The order of the low levels of LiHeH⁴⁺ (line, R = 1.25 bohr)

Two electrons move in the continuum around fixed nuclei: Li, He and H lie on a line in that order, with spacing R, where R = 1.25. In atomic units Ĥ = h₁ + h₂ + 1/r₁₂, with h = −∇²/2 − 3/r_Li − 2/r_He − 1/r_H. Energies omit the nuclear repulsion, 2/1.25 + 6/1.25 + 3/2.5 = 7.6. The point group is C∞v, of whose rotations about the z axis only multiples of 45° are used to sort the states. Levels are numbered 1¹Σ⁺, 2¹Σ⁺, … in each sector. How much of their order can be proved?

Bounds are rounded outwards (lower ones down, upper ones up). Gaps come from the printed numbers.

The states of h below −0.88 are counted by the eigenvalues above 1 of its Birman–Schwinger kernel. Expanding that in 1950 Sturmians, with a bound on the rest, shows that eigenvalue number 30 is at most 0.983, so there are only 29: 9×σ + 6×π + 3×δ + φ. Gaussian orbitals |i⟩ approximate those, and 3×σ + 2×π more allow for correlation. Bounds on their residuals prove h ≥ Σ eᵢ|i⟩⟨i| − 0.88(1 − P), where P projects on all 36. These are the main ones used below, with their radius about the centre of charge, their mean inverse distance from each kind of centre (which shows where they sit) and their e:

orbital | √⟨r²⟩ | ⟨1/r_Li⟩ | ⟨1/r_He⟩ | ⟨1/r_H⟩ | e
1σ | 0.930 | 2.82 | 0.96 | 0.43 | −6.610
2σ | 0.922 | 1.08 | 2.08 | 0.79 | −4.783
1π | 1.43 | 0.85 | 0.80 | 0.48 | −2.878
3σ | 1.79 | 0.60 | 0.87 | 1.26 | −2.713
4σ | 2.0 | 0.84 | 0.56 | 0.43 | −2.351

Without repulsion a configuration has its bare energy, the sum of its e. A state with an electron outside P is only known to lie above −6.610 − 0.88 = −7.490, a ceiling on every bound from these orbitals. Bazley's projection restores part of the repulsion: by Cauchy–Schwarz, 1/r₁₂ is at least the operator that is (Q r₁₂ Q)⁻¹ on a set Q of configurations and 0 elsewhere, so that replacement lowers every level. Here Q holds all 1296 products, and the true Ĥ in the same space gives upper bounds (31 s). Each gap is relative to the level's distance below the one-electron ion at −6.606.

level | leading configuration (uncertified) | its bare energy | lower | upper | gap
1¹Σ⁺ | (1σ)² 91% | −6.610 − 6.610 = −13.220 | −11.777 | −11.663 | 2.3%
1³Σ⁺ | 1σ 2σ 99% | −6.610 − 4.783 = −11.393 | −10.657 | −10.636 | 0.52%
2¹Σ⁺ | 1σ 2σ 89% | −6.610 − 4.783 = −11.393 | −10.362 | −10.250 | 3.1%
2³Σ⁺ | 1σ 3σ 96% | −6.610 − 2.713 = −9.323 | −8.809 | −8.789 | 0.92%
1³Π | 1σ 1π 96% | −6.610 − 2.878 = −9.488 | −8.785 | −8.766 | 0.88%
3¹Σ⁺ | 1σ 3σ 92% | −6.610 − 2.713 = −9.323 | −8.758 | −8.711 | 2.2%
1¹Π | 1σ 1π 92% | −6.610 − 2.878 = −9.488 | −8.718 | −8.682 | 1.7%
4¹Σ⁺ | (2σ)² 78% | −4.783 − 4.783 = −9.566 | −8.475 | −8.382 | 5.2%
3³Σ⁺ | 1σ 4σ 96% | −6.610 − 2.351 = −8.961 | −8.372 | −8.353 | 1.1%
5¹Σ⁺ | 1σ 4σ 76% | −6.610 − 2.351 = −8.961 | −8.305 | −8.240 | 4.0%

The same calculation puts every other level at −8.044 or above, so exactly 5·1 + 1·2 + 3·3 + 1·6 = 22 states lie lower, counting each level's spin and spatial degeneracy. The proved order is 1¹Σ⁺ < 1³Σ⁺ < 2¹Σ⁺ < 2³Σ⁺ < 1³Π < {3¹Σ⁺, 1¹Π} < 4¹Σ⁺ < 3³Σ⁺ < 5¹Σ⁺, with overlapping enclosures in braces. Repulsion puts 3¹Σ⁺ below 4¹Σ⁺, although 1σ 3σ starts 0.243 above (2σ)².

Separate Temple–Lehmann bounds with correlated Gaussians narrow 1¹Σ⁺ to [−11.6717761, −11.6717365], 1³Σ⁺ to [−10.6376956, −10.6376550], 2¹Σ⁺ to [−10.26195, −10.26171] and 1³Π to [−8.768827, −8.768265].

Where one configuration makes up at least half of both a triplet and a singlet of the same symmetry, the best of these enclosures test Hund's rule. The means are those of the pure configuration in each spin:

configuration | levels | ⟨r₁₂⟩ | ⟨1/r₁₂⟩ | singlet − triplet | lower level
1σ 2σ | 1³Σ⁺, 2¹Σ⁺ | 1.47, 1.23 | 0.770, 1.15 | [0.3757050, 0.3759856] | triplet
1σ 3σ | 2³Σ⁺, 3¹Σ⁺ | 2.21, 2.17 | 0.555, 0.647 | [0.031, 0.098] | triplet
1σ 1π | 1³Π, 1¹Π | 1.55, 1.43 | 0.762, 0.904 | [0.050265, 0.086827] | triplet
1σ 4σ | 3³Σ⁺, 5¹Σ⁺ | 1.84, 1.81 | 0.634, 0.765 | [0.048, 0.132] | triplet